A lower bound worked in full for singlet HSP with P–S at 3.4 Å, (4e, 4o)

The model geometry, chosen for the singlet, is Cs, with these bond lengths in Å: P–S 1.98; S–H 1.38. Angle: H–S–P 107°. From there P–S is set to 3.4 Å, the pieces moving rigidly. H is the Coulomb Hamiltonian of 4 electrons in the 4 natural orbitals of a ¹A′ CASSCF/cc-pVDZ solution, with 14 inner orbitals (11 a′, 3 a″) kept full.

Orbitals (Cs labels; main atomic weights):
1 (a′): σ(P–S); S 3p 54%, P 3p 46%
2 (a′): P 3p
3 (a″): P 3pπ
4 (a′): σ*(P–S); P 3p 53%, S 3p 46%

With E_pq = Σ_σ a†_pσ a_qσ, and leaving out the constant energy of the nuclei and inner orbitals, H = Σ h_pq E_pq + ½ Σ (pq|rs)(E_pq E_rs − δ_qr E_ps). The integrals below, rounded to whole millihartrees (mEh), define this finite model, whose lower bounds say nothing about the continuum. Those not related to them by permutation symmetry are zero.
h₁₁ = −1124, h₂₂ = −1246, h₃₃ = −1246, h₄₄ = −1081, h₁₂ = −6, h₁₄ = −163, h₂₄ = 7
(11|11) = 310, (22|22) = 418, (33|33) = 419, (44|44) = 320, (11|22) = 256, (11|33) = 256, (11|44) = 311, (22|33) = 372, (22|44) = 275, (33|44) = 275
(12|12) = 11, (13|13) = 11, (14|14) = 138, (23|23) = 23, (24|24) = 14, (34|34) = 13
(11|12) = −1, (11|14) = −22, (11|24) = 2, (12|14) = 6, (12|22) = 5, (12|24) = 11, (12|33) = 4, (12|44) = −2, (13|34) = 11, (14|22) = 108, (14|24) = −5, (14|33) = 108, (14|44) = −7, (22|24) = −5, (24|33) = −4

Enclose its lowest singlet energy E by a trial state and a certificate short enough to check.

Energy bounds are rounded outwards (lower ones down, upper ones up), and floors on eigenvalues and the certificate's constant are rounded down. Gaps come from the printed energies.

The determinant Φ with occupations |2200⟩ has E₀ = 2h₁₁ + 2h₂₂ + (11|11) + (22|22) + 4(11|22) − 2(12|12) = −3010. These orthogonal functions have its spin:
E₄₁²Φ/2, with coupling to Φ (14|14) = 138, lies −2h₁₁ + 2h₄₄ − (11|11) + (44|44) − 4(11|22) + 4(22|44) + 2(12|12) − 2(24|24) = 166 above it
E₃₂²Φ/2, with coupling to Φ (23|23) = 23, lies −2h₂₂ + 2h₃₃ − (22|22) + (33|33) − 4(11|22) + 4(11|33) + 2(12|12) − 2(13|13) = 1 above it
E₃₁²E₄₂²Φ/4, with coupling to Φ 0
On Φ and these, H − E₀ has the lower triangle [0; 138, 166; 23, 0, 1; 0, 23, 138, 169]. The coefficients 1, −0.57, −0.97, 0.55 give E ≤ −3010 − 257.6102/2.5683 ≤ −3110.30. Full CI, which is numerically exact, gives E ≤ −3111.104, so the correlation energy E₀ − E is 101.104 mEh.

On 4 electrons, H is a sum over pairs of K = (h + h′)/3 + v, where h and h′ act on the pair's two electrons and v is their repulsion. A singlet has on average 3 singlet and 3 triplet pairs. Each costs at least K's lowest eigenvalue for its spin (the D condition). The normalized pair 11 has 2×(−1124)/3 + 310 = −439.3, and 12 has (−1124 − 1246)/3 + 256 ± 11. Here are K's blocks, as rounded lower triangles, each with a floor on its eigenvalues that was proved by exact elimination.
Singlet 11, 12, 14, 22, 24, 33, 44: [−439.3; −4.2, −523.0; −108.0, 10.3, −286.0; 11.0, 4.2, 15.6, −412.7; 8.5, 64.7, −9.0, −3.8, −486.7; 11.0, 0, 15.6, 23.0, 0, −411.7; 138.0, −7.1, −86.7, 14.0, 3.3, 13.0, −400.7] ≥ −573.1
Singlet 13, 23, 34: [−523.0; 2.0, −435.7; 64.7, −1.7, −487.7] ≥ −572.5
Triplet 12, 14, 24: [−545.0; −1.7, −562.0; −42.7, 1.0, −514.7] ≥ −575.3
Triplet 13, 23, 34: [−545.0; 2.0, −481.7; −42.7, 1.7, −513.7] ≥ −575.0
So E ≥ −3×573.1 − 3×575.3 = −3445.2, a gap of 330% of the correlation energy.

Holes give the Q condition. The full shell has the Fock elements F₁₁ = −1124 + 310 + 2×256 − 11 + 2×256 − 11 + 2×311 − 138 = 672, F₂₂ = −1246 + 418 + 2×256 − 11 + 2×372 − 23 + 2×275 − 14 = 930, F₃₃ = −1246 + 419 + 2×256 − 11 + 2×372 − 23 + 2×275 − 13 = 932, F₄₄ = −1081 + 320 + 2×311 − 138 + 2×275 − 14 + 2×275 − 13 = 796, F₁₂ = 7, F₁₄ = 218 and F₂₄ = −8, and the energy tr(h + F) = −1367. Its 4 holes have −F for h and the same repulsion, and form 3 singlet and 3 triplet pairs.
Singlet 11, 12, 14, 22, 24, 33, 44: [−138.0; −4.7, −267.0; −133.9, 10.7, −40.3; 11.0, 3.8, 15.6, −202.0; 8.5, 46.3, −9.3, −3.3, −286.3; 11.0, 0, 15.6, 23.0, 0, −202.3; 138.0, −7.1, −112.7, 14.0, 3.8, 13.0, −210.7] ≥ −325.0
Singlet 13, 23, 34: [−267.7; 1.7, −225.7; 46.3, −1.3, −288.0] ≥ −325.4
Triplet 12, 14, 24: [−289.0; −1.3, −316.3; −24.3, 0.7, −314.3] ≥ −329.2
Triplet 13, 23, 34: [−289.7; 1.7, −271.7; −24.3, 1.3, −314.0] ≥ −329.2
So E ≥ −1367 − 3×325.4 − 3×329.2 = −3330.8, a gap of 217%.

Subtracting squares first does better. Let γ_pq = ⟨E_pq⟩ and Γ_pq,rs = Σ_στ ⟨a†_pσ a†_qτ a_sτ a_rσ⟩ = Γ_qp,sr = Γ_rs,pq in a real state, so that ⟨H⟩ = Σ h_pq γ_pq + ½ Σ (pr|qs) Γ_pq,rs. ‖B‖² is ⟨B†B⟩ summed over any spin components, P†_pq = a†_p↑a†_q↓ + a†_q↑a†_p↓ (one term if p = q), and σ_pq = a†_p σ a_q with Pauli's matrices.
s₁ = ‖P†₁₁ − 0.78P†₁₄ + 0.62P†₄₄ − 0.05P†₁₂‖² = 2.6062 − 1.6109γ₁₁ − 0.0025γ₂₂ − 0.9928γ₄₄ + 0.1γ₁₂ + 2.5272γ₁₄ − 0.078γ₂₄ + 0.5Γ₁₁,₁₁ + 0.0025Γ₁₂,₁₂ + 0.0025Γ₁₂,₂₁ + 0.6084Γ₁₄,₁₄ + 0.6084Γ₁₄,₄₁ + 0.1922Γ₄₄,₄₄ − 0.1Γ₁₁,₁₂ − 1.56Γ₁₁,₁₄ + 0.62Γ₁₁,₄₄ + 0.078Γ₁₂,₁₄ + 0.078Γ₁₂,₄₁ − 0.062Γ₁₂,₄₄ − 0.9672Γ₁₄,₄₄
s₂ = ‖σ₁₁ + 0.61σ₃₃ − 0.6σ₁₄ + 0.43σ₂₂‖² = 3γ₁₁ + 0.5547γ₂₂ + 1.1163γ₃₃ + 1.08γ₄₄ − 3.6γ₁₄ − 3Γ₁₁,₁₁ − 0.86Γ₁₂,₁₂ − 1.72Γ₁₂,₂₁ − 1.22Γ₁₃,₁₃ − 2.44Γ₁₃,₃₁ − 0.72Γ₁₄,₁₄ − 0.36Γ₁₄,₄₁ − 0.5547Γ₂₂,₂₂ − 0.5246Γ₂₃,₂₃ − 1.0492Γ₂₃,₃₂ − 1.1163Γ₃₃,₃₃ + 3.6Γ₁₁,₁₄ + 1.032Γ₁₂,₂₄ + 0.516Γ₁₂,₄₂ + 1.464Γ₁₃,₃₄ + 0.732Γ₁₃,₄₃
s₃ = ‖σ₄₄ + 0.95σ₁₁ + 0.63σ₂₂‖² = 2.7075γ₁₁ + 1.1907γ₂₂ + 3γ₄₄ − 2.7075Γ₁₁,₁₁ − 1.197Γ₁₂,₁₂ − 2.394Γ₁₂,₂₁ − 1.9Γ₁₄,₁₄ − 3.8Γ₁₄,₄₁ − 1.1907Γ₂₂,₂₂ − 1.26Γ₂₄,₂₄ − 2.52Γ₂₄,₄₂ − 3Γ₄₄,₄₄
s₄ = ‖σ₄₄ − 0.68σ₁₄ + 0.57σ₃₃ + 0.42σ₂₂‖² = 0.5292γ₂₂ + 0.9747γ₃₃ + 4.3872γ₄₄ − 0.9248Γ₁₄,₁₄ − 0.4624Γ₁₄,₄₁ − 0.5292Γ₂₂,₂₂ − 0.4788Γ₂₃,₂₃ − 0.9576Γ₂₃,₃₂ − 0.84Γ₂₄,₂₄ − 1.68Γ₂₄,₄₂ − 0.9747Γ₃₃,₃₃ − 1.14Γ₃₄,₃₄ − 2.28Γ₃₄,₄₃ − 3Γ₄₄,₄₄ + 1.1424Γ₁₂,₂₄ + 0.5712Γ₁₂,₄₂ + 1.5504Γ₁₃,₃₄ + 0.7752Γ₁₃,₄₃ + 4.08Γ₁₄,₄₄
s₅ = ‖E₂₂ − 0.88E₄₄ − 0.84E₁₁ + 0.43E₃₃‖² = 0.7056γ₁₁ + γ₂₂ + 0.1849γ₃₃ + 0.7744γ₄₄ + 0.7056Γ₁₁,₁₁ − 1.68Γ₁₂,₁₂ − 0.7224Γ₁₃,₁₃ + 1.4784Γ₁₄,₁₄ + Γ₂₂,₂₂ + 0.86Γ₂₃,₂₃ − 1.76Γ₂₄,₂₄ + 0.1849Γ₃₃,₃₃ − 0.7568Γ₃₄,₃₄ + 0.7744Γ₄₄,₄₄
s₆ = ‖E₃₃ − 0.74E₂₂ − 0.19E₁₁ − 0.17E₄₄‖² = 0.0361γ₁₁ + 0.5476γ₂₂ + γ₃₃ + 0.0289γ₄₄ + 0.0361Γ₁₁,₁₁ + 0.2812Γ₁₂,₁₂ − 0.38Γ₁₃,₁₃ + 0.0646Γ₁₄,₁₄ + 0.5476Γ₂₂,₂₂ − 1.48Γ₂₃,₂₃ + 0.2516Γ₂₄,₂₄ + Γ₃₃,₃₃ − 0.34Γ₃₄,₃₄ + 0.0289Γ₄₄,₄₄
s₇ = ‖σ₁₃ − 0.63σ₄₃‖² = 4.1907γ₃₃ − 2Γ₁₃,₁₃ − Γ₁₃,₃₁ − 0.7938Γ₃₄,₃₄ − 0.3969Γ₃₄,₄₃ + 1.26Γ₁₃,₃₄ + 2.52Γ₁₃,₄₃

In ⟨H⟩ − 121.5s₁ − 7s₂ − 3.9s₃ − 6.7s₄ − 5s₅ − 4s₆ − 1.2s₇, these coefficients change:
constant: −2.6062×121.5 ≥ −316.66
γ₁₁: −1124 + 1.6109×121.5 − 3×7 − 2.7075×3.9 − 0.7056×5 − 0.0361×4 ≈ −963.51
γ₂₂: −1246 + 0.0025×121.5 − 0.5547×7 − 1.1907×3.9 − 0.5292×6.7 − 5 − 0.5476×4 ≈ −1264.96
γ₃₃: −1246 − 1.1163×7 − 0.9747×6.7 − 0.1849×5 − 4 − 4.1907×1.2 ≈ −1270.3
γ₄₄: −1081 + 0.9928×121.5 − 1.08×7 − 3×3.9 − 4.3872×6.7 − 0.7744×5 − 0.0289×4 ≈ −1013.02
γ₁₂: −12 − 0.1×121.5 = −24.15
γ₁₄: −326 − 2.5272×121.5 + 3.6×7 ≈ −607.85
γ₂₄: 14 + 0.078×121.5 ≈ 23.48
Γ₁₁,₁₁: 155 − 0.5×121.5 + 3×7 + 2.7075×3.9 − 0.7056×5 − 0.0361×4 ≈ 122.14
Γ₁₂,₁₂: 256 − 0.0025×121.5 + 0.86×7 + 1.197×3.9 + 1.68×5 − 0.2812×4 ≈ 273.66
Γ₁₂,₂₁: 11 − 0.0025×121.5 + 1.72×7 + 2.394×3.9 ≈ 32.07
Γ₁₃,₁₃: 256 + 1.22×7 + 0.7224×5 + 0.38×4 + 2×1.2 ≈ 272.07
Γ₁₃,₃₁: 11 + 2.44×7 + 1.2 = 29.28
Γ₁₄,₁₄: 311 − 0.6084×121.5 + 0.72×7 + 1.9×3.9 + 0.9248×6.7 − 1.4784×5 − 0.0646×4 ≈ 248.08
Γ₁₄,₄₁: 138 − 0.6084×121.5 + 0.36×7 + 3.8×3.9 + 0.4624×6.7 ≈ 84.52
Γ₂₂,₂₂: 209 + 0.5547×7 + 1.1907×3.9 + 0.5292×6.7 − 5 − 0.5476×4 ≈ 213.88
Γ₂₃,₂₃: 372 + 0.5246×7 + 0.4788×6.7 − 0.86×5 + 1.48×4 ≈ 380.5
Γ₂₃,₃₂: 23 + 1.0492×7 + 0.9576×6.7 ≈ 36.76
Γ₂₄,₂₄: 275 + 1.26×3.9 + 0.84×6.7 + 1.76×5 − 0.2516×4 ≈ 293.34
Γ₂₄,₄₂: 14 + 2.52×3.9 + 1.68×6.7 ≈ 35.08
Γ₃₃,₃₃: 209.5 + 1.1163×7 + 0.9747×6.7 − 0.1849×5 − 4 ≈ 218.92
Γ₃₄,₃₄: 275 + 1.14×6.7 + 0.7568×5 + 0.34×4 + 0.7938×1.2 ≈ 288.73
Γ₃₄,₄₃: 13 + 2.28×6.7 + 0.3969×1.2 ≈ 28.75
Γ₄₄,₄₄: 160 − 0.1922×121.5 + 3×3.9 + 3×6.7 − 0.7744×5 − 0.0289×4 ≈ 164.46
Γ₁₁,₁₂: −2 + 0.1×121.5 = 10.15
Γ₁₁,₁₄: −44 + 1.56×121.5 − 3.6×7 = 120.34
Γ₁₁,₄₄: 138 − 0.62×121.5 = 62.67
Γ₁₂,₁₄: 4 − 0.078×121.5 ≈ −5.48
Γ₁₂,₂₄: 22 − 1.032×7 − 1.1424×6.7 ≈ 7.12
Γ₁₂,₄₁: 12 − 0.078×121.5 ≈ 2.52
Γ₁₂,₄₂: 216 − 0.516×7 − 0.5712×6.7 ≈ 208.56
Γ₁₂,₄₄: −10 + 0.062×121.5 ≈ −2.47
Γ₁₃,₃₄: 22 − 1.464×7 − 1.5504×6.7 − 1.26×1.2 ≈ −0.15
Γ₁₃,₄₃: 216 − 0.732×7 − 0.7752×6.7 − 2.52×1.2 ≈ 202.66
Γ₁₄,₄₄: −14 + 0.9672×121.5 − 4.08×6.7 ≈ 76.18
Sharing each, unrounded, among its equal moments gives new integrals, and a new K.
Singlet 11, 12, 14, 22, 24, 33, 44: [−398.06; 1.48, −437.09; −58.18, 2.44, −326.25; 11.00, 1.38, 15.56, −415.54; 8.49, 6.53, −11.03, −1.54, −430.91; 11.00, 0, 15.56, 23.00, 0, −409.03; 62.67, −1.74, −89.41, 14.00, 5.53, 13.00, −346.42] ≥ −443.55
Singlet 13, 23, 34: [−443.25; −0.03, −427.83; −0.05, −0.09, −443.62] ≥ −443.63
Triplet 12, 14, 24: [−501.24; −0.09, −495.28; 0.59, −1.03, −501.07] ≥ −501.82
Triplet 13, 23, 34: [−501.81; −0.03, −501.35; −0.09, 0.09, −501.12] ≥ −501.83
So E ≥ −316.66 − 3×443.63 − 3×501.83 = −3153.04, a gap of 41%, and with the short trial state −3153.04 ≤ E ≤ −3110.30.

What each square buys, with the weights optimized afresh each time:
square | E ≥ with those up to it | E ≥ with all but it
s₁ | −3182.6 | −3423
s₂ | −3177.7 | −3167.6
s₃ | −3174.8 | −3168.4
s₄ | −3168.1 | −3168.2
s₅ | −3155.6 | −3168.1
s₆ | −3153.4 | −3155.3
s₇ | −3150.1 | −3153.4

A semidefinite program over all squares of aa, a†a† and a†a (DQG) certifies −3111.753 (a gap of 0.64%, in 0.02 s). Adding T1 and T2′, the sums of two squares of cubic operators whose three-electron terms cancel, gives −3111.105 (exact but for rounding).